Bounds from concavity in the Hubbard model on a chain with triangles and four sites per cell at n = 1

Spin-½ electrons move on an infinite one-dimensional lattice with sites A, B, C and D in each cell. Each cell's bonds, with the far end's cell offset in brackets, are of three types:
  α: A–B, A–C, B–D, C–D
  β: A–D
  γ: A–D(1)
Coordination numbers are 4 for A and D, and 2 for B and C.

  H = −Σ_bonds t T_ij + Σ_sites U d_i,

with T_ij = Σ_σ (c†_iσ c_jσ + h.c.), n_i = n_i↑ + n_i↓ and d_i = n_i↑ n_i↓. Here t = 1 and U = 6. There is n = 1 electron per site, and e is the ground-state energy per site. What do energy bounds at other values of U prove about w = ⟨∂H/∂U⟩ per site, in any ground state at U = 6?

Bounds on e and w are rounded outwards (lower ones down, upper ones up). Gaps come from the printed numbers.

Here w = 0.5⟨d_i on A and D⟩ + 0.5⟨d_i on B and C⟩, averaged over equivalent terms. The ground state at U = 6 is a trial state at any other U, so e(U) ≤ e(6) + (U − 6)w. A lower bound at a larger U therefore limits w from below, and one at a smaller U from above.

Lower bounds come from Anderson's argument. In a symmetry-averaged state equivalent terms have equal means, so one cell of H − μ Σ n_i has the same mean as any cluster operator h with the same total coefficient for each type of term. That mean is at least the lowest level of h over all particle numbers. The equivalent sites are A ~ D and B ~ C. The coefficients are optimized on the sites A0 B0 D0 D1, and then on A0 B0 C0 D0 A1 B1 C1 D1, there with T_ij and S_i·S_j allowed on further pairs (S_i the spin at i), in 4 s a point. Sites are named by position, so B1 is site B of cell 1. Upper bounds are from matrix-product states of bond dimension up to 56. The gap between the two is given relative to the energy that the upper bound gains over uncorrelated sites, filled at random so as to minimize just the on-site terms. These have energy 0.

At U = 6, with sites numbered from 1 as listed, the coefficients on four sites, at μ = 3.93, round to
  h = −2.5 T_12 − 1.5 T_23 − T_13 − T_14 + 10.15 d_1 + 1.87 d_3 − 0.02 d_4 + 12 d_2 − 6 n_1 − 1.89 n_3 + 0.03 n_4 − 7.86 n_2.
With 0, 1, 2, … electrons the lowest levels are about 0.00, −10.03, −16.97, −18.36, −18.690, −18.58, −18.08, −14.18, −7.44. The proved minimum gives e ≥ [−18.6898 + 3.93 × 4]/4 ≥ −0.7425.

At U = 12, the coefficients on four sites, at μ = 6.95, round to
  h = −2.52 T_12 − 1.48 T_23 − T_13 − T_14 + 22.11 d_1 + 2.15 d_3 − 0.26 d_4 + 24 d_2 − 12.03 n_1 − 2.03 n_3 + 0.16 n_4 − 13.9 n_2.
The levels are about 0.00, −15.90, −27.51, −29.380, −29.380, −29.382, −29.09, −20.26, −7.60. The proved minimum gives e ≥ [−29.3824 + 6.95 × 4]/4 = −0.3956. A separate certificate, not shown, has less rounded coefficients, and its own minimum over all particle numbers gives −0.3950.

The table's other lower bounds, including all those on 8 sites, come from separate certificates that are not shown. Unless stated otherwise, what follows uses the better lower bound in each row.
U | lower bound, 4 sites | lower bound, 8 sites | upper bound | gap
0 | −1.7678 | −1.3749 | – | –
1.5 | −1.4233 | −1.0297 | – | –
3 | −1.1390 | −0.7783 | −0.7501 | 3.8%
4.5 | −0.9138 | −0.6079 | – | –
6 | −0.7425 | −0.4953 | −0.4819 | 2.8%
9 | −0.5207 | −0.3538 | – | –
12 | −0.3950 | −0.2722 | −0.2677 | 1.7%
18 | −0.2649 | −0.1850 | – | –
24 | −0.1993 | −0.1397 | – | –

The chords from U = 6 are:
  to 0: w ≤ (−0.4819 + 1.3749)/6 ≤ 0.149
  to 1.5: w ≤ (−0.4819 + 1.0297)/4.5 ≤ 0.122
  to 3: w ≤ (−0.4819 + 0.7783)/3 ≤ 0.099
  to 4.5: w ≤ (−0.4819 + 0.6079)/1.5 ≤ 0.084
  to 9: w ≥ (−0.3538 + 0.4819)/3 ≥ 0.042
  to 12: w ≥ (−0.2722 + 0.4819)/6 ≥ 0.034
  to 18: w ≥ (−0.1850 + 0.4819)/12 ≥ 0.024
  to 24: w ≥ (−0.1397 + 0.4819)/18 ≥ 0.019
So 0.042 ≤ w ≤ 0.084, from U = 9 and 4.5. The trial state has 0.061 (uncertified). With four sites the range is 0.018 to 0.210.

At U = 3 the best chords go to 4.5 and 1.5: w ≥ (−0.6079 + 0.7501)/1.5 ≥ 0.094 and w ≤ (−0.7501 + 1.0297)/1.5 ≤ 0.187, against 0.125 in the trial state.
At U = 12 the best chords go to 18 and 9: w ≥ (−0.1850 + 0.2677)/6 ≥ 0.013 and w ≤ (−0.2677 + 0.3538)/3 ≤ 0.029, against 0.020 in the trial state.
Thus w falls by at least 0.065 from U = 3 to 12. Concavity also fills in the table: e(7.5) is at least the average of −0.4953 and −0.3538, so at least −0.4246, and at most −0.4819 + 1.5 × (0.084) ≤ −0.3559.